Exactly solvable pieces for the SU(3) Heisenberg model on a bond-depleted pyrochlore lattice, J = (1/3, 1/2, 1)

SU(3) spins, each with three colours, sit on an infinite pyrochlore lattice with 1/6 of its bonds removed. Its 3D cell has eight sites (A1 to A4, B1 to B4), and B1(−1,0,0) is B1 shifted by (−1,0,0) cells. Each cell's 20 bonds form three symmetry classes:
class 1, J₁ = 1/3: A1–B1, A1–B1(−1,0,0), A2–B3, A2–B3(0,1,0), A3–B2, A3–B2(−1,0,0), A4–B4, A4–B4(0,−1,0) (making chains)
class 2, J₂ = 1/2: A1–A2, A1–A4(0,0,−1), A2–A3, A3–A4 (making chains)
class 3, J₃ = 1: A1–B3, A1–B4(0,−1,−1), A2–B1, A2–B2, A3–B3(0,1,0), A3–B4, A4–B1(−1,0,1), A4–B2(−1,0,0) (making chains)
H = Σ J Pᵢⱼ counts each bond once, and Pᵢⱼ swaps two sites' colours. Bound the ground-state energy per site, e.

Decimal bounds are rounded outwards (lower ones down, upper ones up). Gaps and percentages come from the printed numbers.

Let pₖ be the mean of ⟨P⟩ over class k. The classes have 1, 1/2 and 1 bonds per site, so e = (1/3)p₁ + (1/4)p₂ + p₃. An operator inequality on a small piece, averaged over its symmetry copies, constrains p₁, p₂ and p₃ in any state. Minimizing e under such constraints gives a lower bound. A piece's sites are numbered as listed. The sum C of all swaps within a set equals Σ (column − row) over the boxes of its Young diagram, which has at most three rows, and subsets' diagrams combine by the Littlewood–Richardson rule. Diagrams are given by row lengths, in the order of the C terms.

Single bonds allow −1 ≤ p₁, p₂, p₃ ≤ 1, so e ≥ −19/12, with the optimum p = (−1, −1, −1).

Stars.
(a) On the three-arm star {A1, A2, B3, B4(0,−1,−1)}, P₁₂+P₁₃+P₁₄ = C(1…4) − C(2…4) has minimum −2, at [2,1,1] [2,1] (C = −2, 0), and next −1, at [3,1] [3] (C = 2, 3). Its bonds 1–2 (class 2) and 1–3, 1–4 (class 3) give p₂ + 2p₃ ≥ −2, which the last optimum's −3 violates.
(b) The three-arm star {A1, B1, B3, B4(0,−1,−1)} has the levels of (a). Its bonds 1–2 (class 1) and 1–3, 1–4 (class 3) give p₁ + 2p₃ ≥ −2, which the last optimum's −3 violates.
(c) On the four-arm star {A1, A2, B3, A4(0,0,−1), B4(0,−1,−1)}, P₁₂+P₁₃+P₁₄+P₁₅ = C(1…5) − C(2…5) has minimum −2, at [2,2,1] [2,2] (C = −2, 0) and [3,1,1] [3,1] (C = 0, 2), and next −1, at [4,1] [4] (C = 5, 6). Its bonds 1–2, 1–4 (class 2) and 1–3, 1–5 (class 3) give 2p₂ + 2p₃ ≥ −2, which the last optimum's −4 violates.
By (a), (b) and (c), e = (1/12)(p₂ + 2p₃) + (1/3)(p₁ + 2p₃) + (1/12)(2p₂ + 2p₃) ≥ −1/6 − 2/3 − 1/6 = −1, now at p = (0, 0, −1).

Simplices gain nothing, as p = (0, 0, −1) still satisfies the one inequality kept for these pieces: p₁ + p₂ + p₃ ≥ −3, from equal weights on the triangle {A1, A2, B3}.

Complete multipartite pieces.
(d) On the square {A1, A2, B1, B3} (opposite corners first), P₁₃+P₁₄+P₂₃+P₂₄ = C(1…4) − C(3,4) − C(1,2) has minimum −2, at [2,1,1] [2] [1,1] (C = −2, 1, −1) and [2,2] [2] [2] (C = 0, 1, 1), up to swapping like groups of sites, and next 0, for example at [2,1,1] [1,1] [1,1] (C = −2, −1, −1). Its bonds 1–3, 2–4 (class 1) and 1–4, 2–3 (class 3) give 2p₁ + 2p₃ ≥ −2, which the last optimum's −2 just meets.
They gain nothing, as p = (0, 0, −1) still satisfies the one inequality kept for these pieces.

Pieces with weighted inner bonds gain nothing, as p = (0, 0, −1) still satisfies all 33 inequalities kept for these pieces, which aren't listed here.

Trial states give upper bounds.
A group of n sites, antisymmetrized in n colours, has P = −1 inside. Between groups of n and m sites with s colours in common, ⟨P⟩ = s/(nm).
Colour {A1, B3} with 1,2, {A2, B1} with 2,3, {A3, B4} with 1,3 and {A4, B2(−1,0,0)} with 1,2, and repeat in every cell. Then p₁ = 1/4, p₂ = (3 × 1/4 + 1/2)/4 = 5/16 and p₃ = (4 × (−1) + 4 × 1/4)/8 = −3/8, so e ≤ −41/192 < −0.2135.
Colour {A1, B3, B4(0,−1,−1)} with 1,2,3, {A2, B1, A4(1,0,−1)} with 1,2,3, {A3, A1(0,1,0), B3(0,1,0)} with 1,2,3, {B2, A4(1,0,0)} with 1,2, {A2(0,0,1), B1(0,0,1), B2(0,0,1)} with 1,2,3 and {A3(0,0,1), B4(0,0,1)} with 1,3, and repeat by (1,1,0), (1,0,−1) and (1,−1,0). Then p₁ = (2 × 1/4 + 14 × 1/3)/16 = 31/96, p₂ = (1/4 + 7 × 1/3)/8 = 31/96 and p₃ = (10 × (−1) + 6 × 1/3)/16 = −1/2, so e ≤ −359/1152 < −0.3116.
Random colours have e = 19/36, and the second state gains 967/1152 on that.

Each row keeps the pieces above it, except in the last column. Gaps run from the exact fractions above to the −359/1152 of the second state, relative to that gain.
pieces added | inequalities kept for these pieces (the strongest for each left side) | e ≥ | gap | e ≥ from these and single bonds
single bonds | 6 | −1.5834 | 151% | −1.5834
stars | 16 | −1.0000 | 82% | −1.0000
simplices | 1 | −1.0000 | 82% | −1.5834
complete multipartite pieces | 1 | −1.0000 | 82% | −1.2500
pieces with weighted inner bonds | 33 | −1.0000 | 82% | −1.0334
The last column also rests on:
  −p₁ + 2p₂ + 2p₃ ≥ −3, from weights 2 (1–2, 1–3) and −1 (2–3) on the triangle {A1, A2, B3}
  4p₁ + 2p₂ + 4p₃ ≥ −4, from weights 1 (1–2, 1–3, 1–4, 1–5, 1–6, 1–7, 2–3, 2–4, 5–6, 5–7) on the 7-site piece {A1, A2, B1, B3, A4(0,0,−1), B1(−1,0,0), B4(0,−1,−1)}
  for complete multipartite pieces, e = (1/4)p₂ + (2/3)p₃ + (1/6)(2p₁ + 2p₃) ≥ −1/4 − 2/3 − 1/3 = −5/4
  for pieces with weighted inner bonds, e = (17/30)p₃ + (1/30)(−p₁ + 2p₂ + 2p₃) + (11/120)(4p₁ + 2p₂ + 4p₃) ≥ −17/30 − 1/10 − 11/30 = −31/30
Of the inequalities kept in all rows together, 44 aren't printed above, as no bound in the table needs them.

So −1.0000 ≤ e ≤ −0.3116. The second state leaves slack 127/96 in (a), 127/96 in (b) and 79/48 in (c). Multiplied by 1/12, 1/3 and 1/12, that is 16%, 64% and 20% of the gap of 793/1152. With e ≤ −359/1152, single bonds and the lettered inequalities force p₃ ≤ 0.272.

With unweighted pieces alone, the bound depends on the number of colours as follows:
colours | inequalities that decide | e ≥
2 | 2p₃ ≥ −1 (two-arm star); p₁ + 2p₃ ≥ −1 (three-arm star); p₁ + p₂ + p₃ ≥ 0 (triangle) | −3/8
3 | p₂ + 2p₃ ≥ −2 (three-arm star); p₁ + 2p₃ ≥ −2 (three-arm star); 2p₂ + 2p₃ ≥ −2 (four-arm star) | −1
4 | p₃ ≥ −1 (bond); 2p₁ + 2p₃ ≥ −3 (four-arm star); 2p₁ + 2p₂ + 2p₃ ≥ −3 (six-arm star) | −7/6
5 | p₁ ≥ −1 (bond); p₃ ≥ −1 (bond); 2p₁ + 2p₂ + 2p₃ ≥ −4 (six-arm star) | −4/3
6 | p₁ ≥ −1 (bond); p₃ ≥ −1 (bond); 2p₁ + 2p₂ + 2p₃ ≥ −5 (six-arm star) | −35/24
8 | p₁ ≥ −1 (bond); p₂ ≥ −1 (bond); p₃ ≥ −1 (bond) | −19/12